BH₃⁷⁺ as a puckered square: a two-sided bound from Temple's inequality, with the next level bounded by Sturmians

An electron moves around these fixed nuclei, with positions (x, y, z) in bohr:
  1: charge 5 at (0.004, 0, 0.001)
  2: charge 1 at (−0.113, 0.117, −0.075)
  3: charge 1 at (−0.113, −0.117, −0.075)
  4: charge 1 at (−0.23, 0, 0.001)
E is the ground-state energy. In atomic units, without the constant repulsion between the nuclei, H = −∇²/2 + V, where V is the sum over the nuclei of −(charge)/(distance from the nucleus). Write Δ for ∇².
A variational calculation with many Gaussians gives E ≈ −24.752 (computed). It guides the search, but the proof does not rely on it. The task is to bound E from both sides, without a basis set. Proved bounds are rounded outwards at each step, and the window comes from the printed bounds.

Let E₁ be the next level among states that are even in y, as the lowest one is. On these states (H − E)(H − E₁) ≥ 0, as no level lies between. For a trial state with mean ⟨H⟩ < E₁ and variance σ² = ⟨H²⟩ − ⟨H⟩², that gives
  ⟨H⟩ − σ²/(E₁ − ⟨H⟩) ≤ E ≤ ⟨H⟩ (Temple's inequality).
E₁ may be replaced by a proved lower bound that is still above ⟨H⟩, but not by a variational estimate, which is too high. So first bound E₁ from below.

Let T = (k² − ∇²)/2. By the Birman–Schwinger principle, H has as many levels below −k²/2 as −kT⁻¹V has eigenvalues above k. For one nucleus of charge Z, that operator's eigenvalues are Z/n, and its eigenfunctions are the Sturmians of shell n, which are hydrogen-like orbitals that all have the exponent k. Keep the shells n ≤ N on each nucleus, and raise its other eigenvalues to Z/(N + 1). In the inner product ⟨f|T|g⟩, that gives
  −kT⁻¹V ≤ C + F,
where the number C is the sum of Z/(N + 1) over the nuclei, and F is the sum of Z(1/n − 1/(N + 1)) times the projection on each shell that is kept. F has finite rank, so its eigenvalues are those of a small matrix of the Sturmians' overlaps. These are polynomials times exponentials, such as (1 + kR) exp(−kR) for two 1s Sturmians a distance R apart. If C plus F's second largest eigenvalue on these states is at most k, then E₁ ≥ −k²/2. Each step tries one more shell on each group of nuclei, up to N = 3, and keeps the best if it gains enough. Here are the smallest such k, rounded up, as shells are added, where N is listed for the groups of nuclei {1}, {2, 3} and {4}:
  N | size of the matrix | C | k | F's two largest eigenvalues | −k²/2, rounded down
  1, 1, 1 | 3 | 4.000 | 4.27 | 3.541, 0.267 | −9.2
One more step, not shown, raises the bound by less than 5% of its distance from the computed E, so it is not kept. At k = 4.27, the condition was verified in interval arithmetic, which proves E₁ ≥ −9.2.

Terms that are alike share a coefficient, and are written as sums:
  Σ is over all the nuclei
  Σ_A is over nucleus 1
  Σ_K is over the pairs (1, 2) and (1, 3), 0.18 apart
  Σ_L is over the pairs (2, 4) and (3, 4), 0.18 apart
  Σ_M is over the pair (1, 4), 0.23 apart
  Σ_N is over the pair (2, 3), 0.23 apart
  Σ_T is over the triple (1, 2, 3)
Inside a sum, a, b and d are the electron's distances from the first, second and third nucleus. So |∇a| = 1 and Δa = 2/a, and c = ∇a·∇b is the cosine of the angle between the directions to the two nuclei. Also r² = x² + y² + z².

Now take ψ = P, with P a combination of Slater-like functions, so that Hψ = VP − ΔP/2. The variance is the mean square of Hψ/ψ − ⟨H⟩, the deviation of the local energy. The tables of regions show where that is large, but do not steer the search. Each round scans a fixed list of functions, with exponents and constants sized from the variational calculation, skipping any that are nearly combinations of those in use. Of the candidates that do not raise ⟨H⟩ too far, it keeps the one that gives the least σ². The others shown are sampled afterwards, favouring a low σ² or ⟨H⟩ but leaving out near-ties with the one kept. These rounds are only computed, and the last state is then treated rigorously.

Using the computed E, draw an exponent at random near 0.9√(−2E), and round it. Start with equal orbitals on all the nuclei, P = Σ(exp(−6a)).
Then ⟨H⟩ ≈ −22.7 and σ² ≈ 180. Temple's correction is about 180/14 ≈ 13.

Round 1. The variance comes from these regions:
  region | probability | share of σ² | mean deviation there
  within 0.05 of nucleus 1 | 1% | 21% | −60
  within 0.05 of nucleus 2 or 3 | 1% | 28% | 41
  within 0.05 of nucleus 4 | 1% | 16% | 46
  in between | 93% | 35% | −1
  over 0.5 from every nucleus | 4% | under 0.5% | 2.1
Some of the candidates have these Laplacians:
  f = Σ_N(exp(−5a − 5b)), Δf = Σ_N((−10/a − 10/b + 50 + 50c) exp(−5a − 5b)).
  f = Σ_K(exp(−4.8a − 1.2b)), Δf = Σ_K((−9.6/a − 2.4/b + 1.44(17 + 8c)) exp(−4.8a − 1.2b)).
  f = Σ_K(exp(−6b)/(0.5 + a)), Δf = Σ_K((−12/(b(0.5 + a)) + 36/(0.5 + a) − 2/(a(0.5 + a)²) + 12c/(0.5 + a)² + 2/(0.5 + a)³) exp(−6b)).
  f = Σ_M(b exp(−6a)), Δf = Σ_M((2/b − 12b/a + 36b − 12c) exp(−6a)).
With the coefficients that minimize σ² for each of the 90 candidates, the results include:
  function | its coefficient | ⟨H⟩ | σ²
  Σ_N(exp(−5a − 5b)) | −1.6 | −22.53 | 149
  Σ_K(exp(−4.8a − 1.2b)) | 14 | −24.56 | 7.20
  Σ_K(exp(−6b)/(0.5 + a)) | −0.28 | −22.49 | 162
  Σ_M(b exp(−6a)) | 9.4 | −22.83 | 78.6
Keep Σ_K(exp(−4.8a − 1.2b)). Rounded, P = Σ(exp(−6a)) + 14 Σ_K(exp(−4.8a − 1.2b)).
Then ⟨H⟩ ≈ −24.56 and σ² ≈ 7.2. Temple's correction is about 7.2/15 ≈ 0.48.

Round 2. The variance comes from these regions:
  region | probability | share of σ² | mean deviation there
  within 0.05 of nucleus 1 | 2% | 25% | −8
  within 0.05 of nucleus 2 or 3 | 1% | under 0.5% | −0.7
  within 0.05 of nucleus 4 | under 0.5% | 9% | −13
  in between | 93% | 58% | within ±0.05
  over 0.5 from every nucleus | 4% | 8% | 3.8
Some of the candidates have these Laplacians:
  f = Σ_L((a + b)² exp(−3a − 3b)), Δf = Σ_L((4(a + b)/a − 6(a + b)²/a + 4(a + b)/b − 6(a + b)²/b + 4(1 + c) − 24(1 + c)(a + b) + 18(1 + c)(a + b)²) exp(−3a − 3b)).
  f = Σ_A(a exp(−6a)), Δf = Σ_A((2/a − 24 + 36a) exp(−6a)).
  f = Σ_K(exp(−3a − 6b)), Δf = Σ_K((−6/a − 12/b + 45 + 36c) exp(−3a − 6b)).
  f = Σ_M(ab exp(−3a − 3b)), Δf = Σ_M((2a/b + 2b/a − 6a(2 + c) − 6b(2 + c) + 2c + 18ab(1 + c)) exp(−3a − 3b)).
  f = Σ_K((a + b) exp(−3a − 3b)), Δf = Σ_K((2/a + 2/b − 24 − 6a/b − 6b/a + 18a + 18b − 12c + 18ac + 18bc) exp(−3a − 3b)).
With the coefficients that minimize σ² for each of the 89 candidates, the results include:
  function | its coefficient | ⟨H⟩ | σ²
  Σ_L((a + b)² exp(−3a − 3b)) | −3.8 | −24.67 | 3.68
  Σ_A(a exp(−6a)) | −8.0 | −24.71 | 2.54
  Σ_K(exp(−3a − 6b)) | no gain (meaning under about 1%)
  Σ_T((a + b + d) exp(−2a − 2b − 2d)) | −4.3 | −24.71 | 2.87
  Σ_M(ab exp(−3a − 3b)) | −30 | −24.69 | 2.67
  Σ_K((a + b) exp(−3a − 3b)) | −3.0 | −24.71 | 3.03
Keep Σ_A(a exp(−6a)). Rounded, P = Σ(exp(−6a)) + 9 Σ_K(exp(−4.8a − 1.2b)) − 8 Σ_A(a exp(−6a)).
Then ⟨H⟩ ≈ −24.71 and σ² ≈ 2.6. Temple's correction is about 2.6/16 ≈ 0.16.

Round 3. The variance comes from these regions:
  region | probability | share of σ² | mean deviation there
  within 0.05 of nucleus 1 | 2% | 5% | 1.5
  within 0.05 of nucleus 2 or 3 | 1% | 24% | 4
  within 0.05 of nucleus 4 | under 0.5% | 6% | −6
  in between | 94% | 62% | −0.1
  over 0.5 from every nucleus | 3% | 3% | 1.7
Some of the candidates have these Laplacians:
  f = Σ_M(exp(−3a − 3b)), Δf = Σ_M((−6/a − 6/b + 18 + 18c) exp(−3a − 3b)).
  f = Σ_L(ab exp(−5a − 5b)), Δf = Σ_L((2a/b + 2b/a − 10a(2 + c) − 10b(2 + c) + 2c + 50ab(1 + c)) exp(−5a − 5b)).
  f = Σ_L(b exp(−6a)), Δf = Σ_L((2/b − 12b/a + 36b − 12c) exp(−6a)).
With the coefficients that minimize σ² for each of the 88 candidates, the results include:
  function | its coefficient | ⟨H⟩ | σ²
  Σ_L((a + b)² exp(−3a − 3b)) | −1.4 | −24.724 | 1.90
  Σ_M(exp(−3a − 3b)) | 4.4 | −24.733 | 0.868
  Σ_L(ab exp(−5a − 5b)) | no gain
  Σ_T(abd exp(−2a − 2b − 2d)) | −6.6 | −24.720 | 2.38
  Σ_L(b exp(−6a)) | −2.3 | −24.738 | 0.759
Keep Σ_L(b exp(−6a)). Rounded, P = Σ(exp(−6a)) + 9 Σ_K(exp(−4.8a − 1.2b)) − 5 Σ_A(a exp(−6a)) − 2.3 Σ_L(b exp(−6a)).
Then ⟨H⟩ ≈ −24.736 and σ² ≈ 0.77. Temple's correction is about 0.77/16 ≈ 0.048.

Round 4. The variance comes from these regions:
  region | probability | share of σ² | mean deviation there
  within 0.05 of nucleus 1 | 2% | 4% | 0.6
  within 0.05 of nucleus 2 or 3 | 1% | 2% | 0.1
  within 0.05 of nucleus 4 | under 0.5% | 9% | 1.4
  in between | 94% | 79% | −0.1
  over 0.5 from every nucleus | 3% | 6% | 1.2
Some of the candidates have these Laplacians:
  f = x² exp(−6√(0.05 + r²))/(0.05 + r²), Δf = (2/(0.05 + r²) − 42x²/((0.05 + r²)√(0.05 + r²)) − 14x²/(0.05 + r²)² + 36r²x²/(0.05 + r²)² + 30r²x²/((0.05 + r²)²√(0.05 + r²)) + 8r²x²/(0.05 + r²)³) exp(−6√(0.05 + r²)).
  f = Σ_L(exp(−3a − 6b)), Δf = Σ_L((−6/a − 12/b + 45 + 36c) exp(−3a − 6b)).
  f = Σ_M((a − b)² exp(−3a − 3b)), Δf = Σ_M((4(a − b)/a − 6(a − b)²/a − 4(a − b)/b − 6(a − b)²/b + 4(1 − c) + 18(1 + c)(a − b)²) exp(−3a − 3b)).
With the coefficients that minimize σ² for each of the 87 candidates, the results include:
  function | its coefficient | ⟨H⟩ | σ²
  x² exp(−6√(0.05 + r²))/(0.05 + r²) | −0.38 | −24.739 | 0.748
  Σ_M(b exp(−6a)) | −2.8 | −24.748 | 0.462
  Σ_L(exp(−3a − 6b)) | −0.25 | −24.739 | 0.725
  Σ_M((a − b)² exp(−3a − 3b)) | −6.4 | −24.747 | 0.392
Keep Σ_M((a − b)² exp(−3a − 3b)). Rounded, P = Σ(exp(−6a)) + 8 Σ_K(exp(−4.8a − 1.2b)) − 5.3 Σ_A(a exp(−6a)) − 2.5 Σ_L(b exp(−6a)) − 6 Σ_M((a − b)² exp(−3a − 3b)).
Then ⟨H⟩ ≈ −24.747 and σ² ≈ 0.40. Temple's correction is about 0.40/16 ≈ 0.025.
One more round finds a smaller σ², but it is below the search's preset floor on σ², so that state is not kept, and the search stops.

For the last state kept, integration with interval arithmetic on boxes, with separate bounds at the nuclei and far away, gives −24.7493 ≤ ⟨H⟩ ≤ −24.7450 and σ² ≤ 0.399. Temple's correction is at most 0.399/15.5 ≤ 0.0258, which proves −24.7751 ≤ E ≤ −24.7450, a window of 0.030.